Blume–Emery–Griffiths model on the fcc lattice, with J₁, J₂, J₄, K₁, h and D

The infinite fcc lattice consists of the integer points (x, y, z) with x + y + z even, with metric R² = x² + y² + z². Each site has a spin S = 0 or ±1, and H = Σ J SᵢSⱼ + Σ K Sᵢ²Sⱼ² + Σ D Sᵢ² − Σ h Sᵢ, counting each pair once, with couplings labelled by symmetry class.

class | R² | example | pairs per site
1 | 2 | (0,0,0) to (1,1,0) | 6
2 | 4 | (0,0,0) to (2,0,0) | 3
4 | 8 | (0,0,0) to (2,2,0) | 6

Bound the ground-state energy per site, E₀, for (J₁, J₂, J₄, K₁, h, D) = (5, −5, −3, 4, 70, 5), (3, −1, −1, 2, 15, 13), (5, 3, 1, 3, 51, 27) and (10, −3, 6, −8, 129, 65).

With spatial averages M = ⟨S⟩, Q = ⟨S²⟩, C = ⟨SᵢSⱼ⟩ and X = ⟨Sᵢ²Sⱼ²⟩, the energy per site is E = 6J₁C₁ + 3J₂C₂ + 6J₄C₄ + 6K₁X₁ − hM + DQ. An inequality that holds in every state of a small cluster can be averaged over all the cluster's symmetry images. That makes it a linear constraint on these moments in any configuration, periodic or not. Below, a, b, c, … are the values on a cluster's sites, in order, and brackets give the classes of their pairs. Each step adds a constraint that the last optimum violates, and minimizes E again. The steps were picked from a wider search, with the final certificate known.

For (5, −5, −3, 4, 70, 5), E = −70M + 5Q + 30C₁ − 15C₂ − 18C₄ + 24X₁. Term by term, E ≥ −133 at the moments (M, Q, C₁, C₂, C₄, X₁) = (1, 0, −1, 1, 1, 0).
On the site a (0,0,0), the integer N = a has ⟨N⟩ = M and ⟨N²⟩ = Q, so N(N−1) ≥ 0 gives L₁ = −M + Q ≥ 0. It was −1 at the last optimum; now linear programming gives E ≥ −128 at (1, 1, −1, 1, 1, 0).
On (0,0,0), (1,1,0) [in class 1], (a+b−1)(a+b−2) ≥ 0 gives L₂ = 1 − 3M + Q + C₁ ≥ 0. It was −2; now E ≥ −244/3 at (1/3, 1, −1, 1, 1, 0).
On the sites of L₂, (a+b)(a+b−1) ≥ 0 gives L₃ = −M + Q + C₁ ≥ 0. It was −1/3; now E ≥ −78 at (1/2, 1, −1/2, 1, 1, 0).
On the sites of L₂, −a² − b² + a²b² ≥ −1 in all 3² states, so L₄ = 1 − 2Q + X₁ ≥ 0. It was −1; now E ≥ −131/2 at (1/2, 1/2, 0, 1, 1, 0).
On (0,0,0), (2,2,0) [in class 4], (a−b)(a−b−1) ≥ 0 gives L₅ = Q − C₄ ≥ 0. It was −1/2; now E ≥ −113/2 at (1/2, 1/2, 0, 1, 1/2, 0).
On (0,0,0), (2,0,0) [in class 2], (a−b)(a−b−1) ≥ 0 gives L₆ = Q − C₂ ≥ 0. It was −1/2; now E ≥ −54 at (1/2, 1, −1/2, 1, 1, 1).
On the sites of L₂, −a − b + a² + b² + ab − a²b² ≥ 0 in all 3² states, so L₇ = −2M + 2Q + C₁ − X₁ ≥ 0. It was −1/2; now E ≥ −49 at (1/2, 1/2, 0, 1/2, 1/2, 0).
On the equilateral triangle a (0,0,0), b (1,1,0), c (1,0,1) [all pairs in class 1], (a+b+c−1)(a+b+c−2) ≥ 0 gives L₈ = 2 − 9M + 3Q + 6C₁ ≥ 0. It was −1; now E ≥ −142/3 at (2/3, 2/3, 1/3, 2/3, 2/3, 1/3).
On the regular tetrahedron a (0,0,0), b (1,1,0), c (1,0,1), d (0,1,1) [all pairs in class 1], N = a+b+c+d has ⟨N⟩ = 4M and ⟨N²⟩ = 4Q + 12C₁, so (N−2)(N−3) ≥ 0 gives L₉ = 3 − 10M + 2Q + 6C₁ ≥ 0. It was −1/3; now E ≥ −93/2 at (3/4, 3/4, 1/2, 3/4, 3/4, 1/2).
The certificate is E + 93/2 = 15L₂ + 24L₄ + 18L₅ + 15L₆ + (5/2)L₉, in which no term is negative. From above, a search of periodic cells suggests S = 0 at (0,0,0); otherwise S = +1, with periods (2,0,0), (0,2,0), (0,0,2) (4-site cell). Per cell SᵢSⱼ sums to 12 over 24, 9 over 12 and 18 over 24 pairs, which matches the optimum, so E₀ = −93/2.
Relative to the ordering energy (a uniformly random configuration’s energy minus this one’s), 14 + 93/2 = 121/2, the gap went 143%, 135%, 58%, 52%, 31%, 17%, 12%, 4.1%, 1.4%, 0, and dropping one constraint reopens it to 40% (L₄), 11% (L₅), 8.3% (L₆) or 1.4% (L₉). Dropping just L₂ costs nothing. For general couplings the multipliers are (3J₂ + 6J₄ + 12K₁ + h + D − 12J₁)/2 on L₂, h − 6J₁ − 6J₂ − 12J₄ − 18K₁ − 2D on L₄, −6J₄ on L₅, −3J₂ on L₆, h − 6J₁ − 6J₂ − 12J₄ − 24K₁ − 2D on L₇ and (12J₁ + 3J₂ + 6J₄ + 12K₁ − h + D)/4 on L₉. Varying h alone, the proof holds for 70 ≤ h ≤ 80. Above 80 the structure is beaten by S = +1 everywhere, with moments (1, 1, 1, 1, 1, 1).

For (3, −1, −1, 2, 15, 13), E = −15M + 13Q + 18C₁ − 3C₂ − 6C₄ + 12X₁. With L₁ to L₉, E ≥ −17/2 at (−1/2, 1/2, −1, 1/2, 1/2, 0).
On the sites of L₂, ab + a²b² ≥ 0 in all 3² states, so L₁₀ = C₁ + X₁ ≥ 0. It was −1; now E ≥ −23/6 at (7/18, 1/2, 0, 1/2, 1/2, 0).
On the sites of L₈, −a² − b² − c² + a²b² + a²c² + b²c² ≥ −1 in all 3³ states, so L₁₁ = 1 − 3Q + 3X₁ ≥ 0. It was −1/2; now E ≥ −11/3 at (1/3, 1/3, 0, 1/3, 1/3, 0).
On the regular tetrahedron a (0,0,0), b (1,1,0), c (1,0,1), d (0,1,1), add these lines, whose means follow the arrows:
  −(a + b + c + d) → −4M
  −(a² + b² + c² + d²) → −4Q
  ab + ac + ad + bc + bd + cd → 6C₁
  a²b² + a²c² + a²d² + b²c² + b²d² + c²d² → 6X₁
Over 3⁴ states the least sum is −2, so L₁₂ = 1 − 2M − 2Q + 3C₁ + 3X₁ ≥ 0. It was −1/3; now E ≥ −11/4 at (1/4, 1/4, 0, 1/4, 1/4, 0).
The certificate is E + 11/4 = (7/2)L₁ + 6L₃ + 6L₅ + 3L₆ + (15/4)L₁₀ + (11/4)L₁₂. Take S = +1 at (0,0,0); otherwise S = 0, with periods (2,0,0), (0,2,0), (0,0,2) (4-site cell). Per cell SᵢSⱼ sums to 0 over 24, 3 over 12 and 6 over 24 pairs, which matches the optimum, so E₀ = −11/4.
Relative to the ordering energy, 14 + 11/4 = 67/4, the gap went 34%, 6.5%, 5.5%, 0, and dropping one constraint reopens it to 27% (L₅), 13% (L₆), 1.5% (L₁₀) or 5.5% (L₁₂). Dropping just L₁ or L₃ costs nothing. As X₁ = L₁ − L₃ + L₁₀, and X₁ ≥ 0 always, any configuration within ε of E₀ has 0 ≤ X₁ ≤ (2/7)ε.

For (5, 3, 1, 3, 51, 27), E = −51M + 27Q + 30C₁ + 9C₂ + 6C₄ + 18X₁. With L₁ to L₁₂, E ≥ −21 at (1/4, 1/4, 0, −1, −1, 0).
On the sites of L₆, (a+b−1)(a+b−2) ≥ 0 gives L₁₃ = 1 − 3M + Q + C₂ ≥ 0. It was −1/2; now E ≥ −33/2 at (1/4, 1/4, 0, −1/2, −1, 0).
On the sites of L₅, (a+b)(a+b−1) ≥ 0 gives L₁₄ = −M + Q + C₄ ≥ 0. It was −1; now E ≥ −21/2 at (1/4, 1/4, 0, −1/2, 0, 0).
On the sites of L₆, (a+b)(a+b−1) ≥ 0 gives L₁₅ = −M + Q + C₂ ≥ 0. It was −1/2; now E ≥ −6 at (1/4, 1/4, 0, 0, 0, 0).
On the regular octahedron a (1,0,−1), b (1,−1,0), c (0,0,0), d (2,0,0), e (1,1,0), f (1,0,1) [ab, ac, ad, ae, bc, bd, bf, ce, cf, de, df, ef in class 1; af, be, cd in 2], N = a+b+c+d+e+f has ⟨N⟩ = 6M and ⟨N²⟩ = 6Q + 24C₁ + 6C₂, so (N−1)(N−2) ≥ 0 gives L₁₆ = 1 − 9M + 3Q + 12C₁ + 3C₂ ≥ 0. It was −1/2; now E ≥ −26/5 at (3/10, 3/10, 1/15, 0, 0, 0).
On the regular tetrahedron a (0,0,0), b (2,2,0), c (2,0,2), d (0,2,2) [all pairs in class 4], N = a+b+c+d has ⟨N⟩ = 4M and ⟨N²⟩ = 4Q + 12C₄, so (N−1)(N−2) ≥ 0 gives L₁₇ = 1 − 6M + 2Q + 6C₄ ≥ 0. It was −1/5; now E ≥ −5 at (3/10, 3/10, 1/15, 0, 1/30, 0).
On the sites of L₂, −ab + a²b² ≥ 0 in all 3² states, so L₁₈ = −C₁ + X₁ ≥ 0. It was −1/15; now E ≥ −9/2 at (1/4, 1/4, 0, 1/6, 0, 0).
On the tetrahedron a (0,0,0), b (2,0,0), c (0,2,0), d (0,0,2) [ab, ac, ad in 2; bc, bd, cd in 4], N = b+c+d−a has ⟨N⟩ = 2M and ⟨N²⟩ = 4Q − 6C₂ + 6C₄, so N(N−1) ≥ 0 gives L₁₉ = −M + 2Q − 3C₂ + 3C₄ ≥ 0. It was −1/4; now E ≥ −17/4 at (1/4, 1/4, 1/48, 1/12, 0, 1/48).
The certificate is E + 17/4 = 11L₁ + (3/2)L₁₄ + 4L₁₆ + (1/4)L₁₇ + 18L₁₈ + L₁₉. Take S = +1 where 2y − z ≡ 0, 3 mod 8; otherwise S = 0 (8-site cell). Per cell SᵢSⱼ sums to 1 over 48, 2 over 24 and 0 over 48 pairs, which matches the optimum, so E₀ = −17/4.
Relative to the ordering energy, 26 + 17/4 = 121/4, the gap went 55%, 40%, 21%, 5.8%, 3.1%, 2.5%, 0.83%, 0, and dropping one constraint reopens it to 0.28% (L₁₄), 5.8% (L₁₆), 0.28% (L₁₇), 2.5% (L₁₈) or 0.83% (L₁₉). Dropping just L₁ costs nothing. The simpler choice of S = +1 where 2x + z ≡ 0 mod 5; otherwise S = 0 (5-site cell) has moments (1/5, 1/5, 0, 1/15, 0, 0), so the certificate's nonzero term is L₁₇ = 1/5, and it lies (1/4)·(1/5) = 1/20 above the lower bound.

For (10, −3, 6, −8, 129, 65), E = −129M + 65Q + 60C₁ − 9C₂ + 36C₄ − 48X₁. With L₁ to L₁₉, E ≥ −683/13 at (11/26, 64/65, −8/65, 173/390, −14/195, 1).
On the sites of L₂, a² + b² − 2a²b² ≥ 0 in all 3² states, so L₂₀ = Q − X₁ ≥ 0. It was −1/65; now E ≥ −677/13 at (11/26, 1, −5/39, 35/78, −1/13, 1).
On the tetrahedron a (0,0,0), b (2,0,0), c (0,2,0), d (0,0,2), add:
  a − (b + c + d) → −2M
  −(ab + ac + ad) → −3C₂
  bc + bd + cd → 3C₄
Over 3⁴ states the least sum is −2, so L₂₁ = 2 − 2M − 3C₂ + 3C₄ ≥ 0. It was −11/26; now E ≥ −152/3 at (11/24, 1, −5/72, 23/72, −1/24, 1).
On the regular octahedron a (1,0,−1), b (1,−1,0), c (0,0,0), d (2,0,0), e (1,1,0), f (1,0,1), add:
  −9(a + b + c + d + e + f) → −54M
  4(a² + b² + c² + d² + e² + f²) → 24Q
  3(ab + ac + ad + ae + bc + bd + bf + ce + cf + de + df + ef) → 36C₁
  3(af + be + cd) → 9C₂
  −(a²b² + a²c² + a²d² + a²e² + b²c² + b²d² + b²f² + c²e² + c²f² + d²e² + d²f² + e²f²) → −12X₁
Over 3⁶ states the least sum is −9, so L₂₂ = 3 − 18M + 8Q + 12C₁ + 3C₂ − 4X₁ ≥ 0. It was −9/8; now E ≥ −659/14 at (9/14, 1, 2/7, 8/21, 1/7, 1).
On the sites of L₅, −a − b + ab ≥ −1 in all 3² states, so L₂₃ = 1 − 2M + C₄ ≥ 0. It was −1/7; now E ≥ −91/2 at (1/2, 1, 1/12, 1/3, 0, 1).
The certificate is E + 91/2 = (1/6)L₁₇ + (74/3)L₂₀ + 8L₂₁ + 5L₂₂ + 11L₂₃ + (10/3)(1 − X₁). Take S = −1 where 2y − z ≡ 0, 3 mod 8; otherwise S = +1 (8-site cell). Per cell SᵢSⱼ sums to 4 over 48, 8 over 24 and 0 over 48 pairs, which matches the optimum, so E₀ = −91/2.
Relative to the ordering energy, 22 + 91/2 = 135/2, the gap went 10%, 9.7%, 7.7%, 2.3%, 0, and dropping one constraint reopens it to 0.25% (L₁₇), 1.9% (L₂₀), 6.4% (L₂₁), 7.7% (L₂₂) or 2.3% (L₂₃). For general couplings the multipliers are (7J₁ + 4J₂ + 12J₄ − h)/6 on L₁₇, (h + 3D − 19J₁ − 4J₂ − 12J₄)/3 on L₂₀, (J₁ − 2J₂)/2 on L₂₁, J₁/2 on L₂₂, (2h − 17J₁ − 2J₂ − 12J₄)/2 on L₂₃ and (13J₁ + 4J₂ + 12J₄ − 18K₁ − h − 3D)/3 on (1 − X₁). Varying h alone, the proof holds for 118 ≤ h ≤ 130. Above 130 the structure is beaten by S = −1 where 2x + z ≡ 0 mod 5; otherwise S = +1 (5-site cell), with moments (3/5, 1, 1/5, 7/15, 1/5, 1).

The searches whose results were kept took 1 s.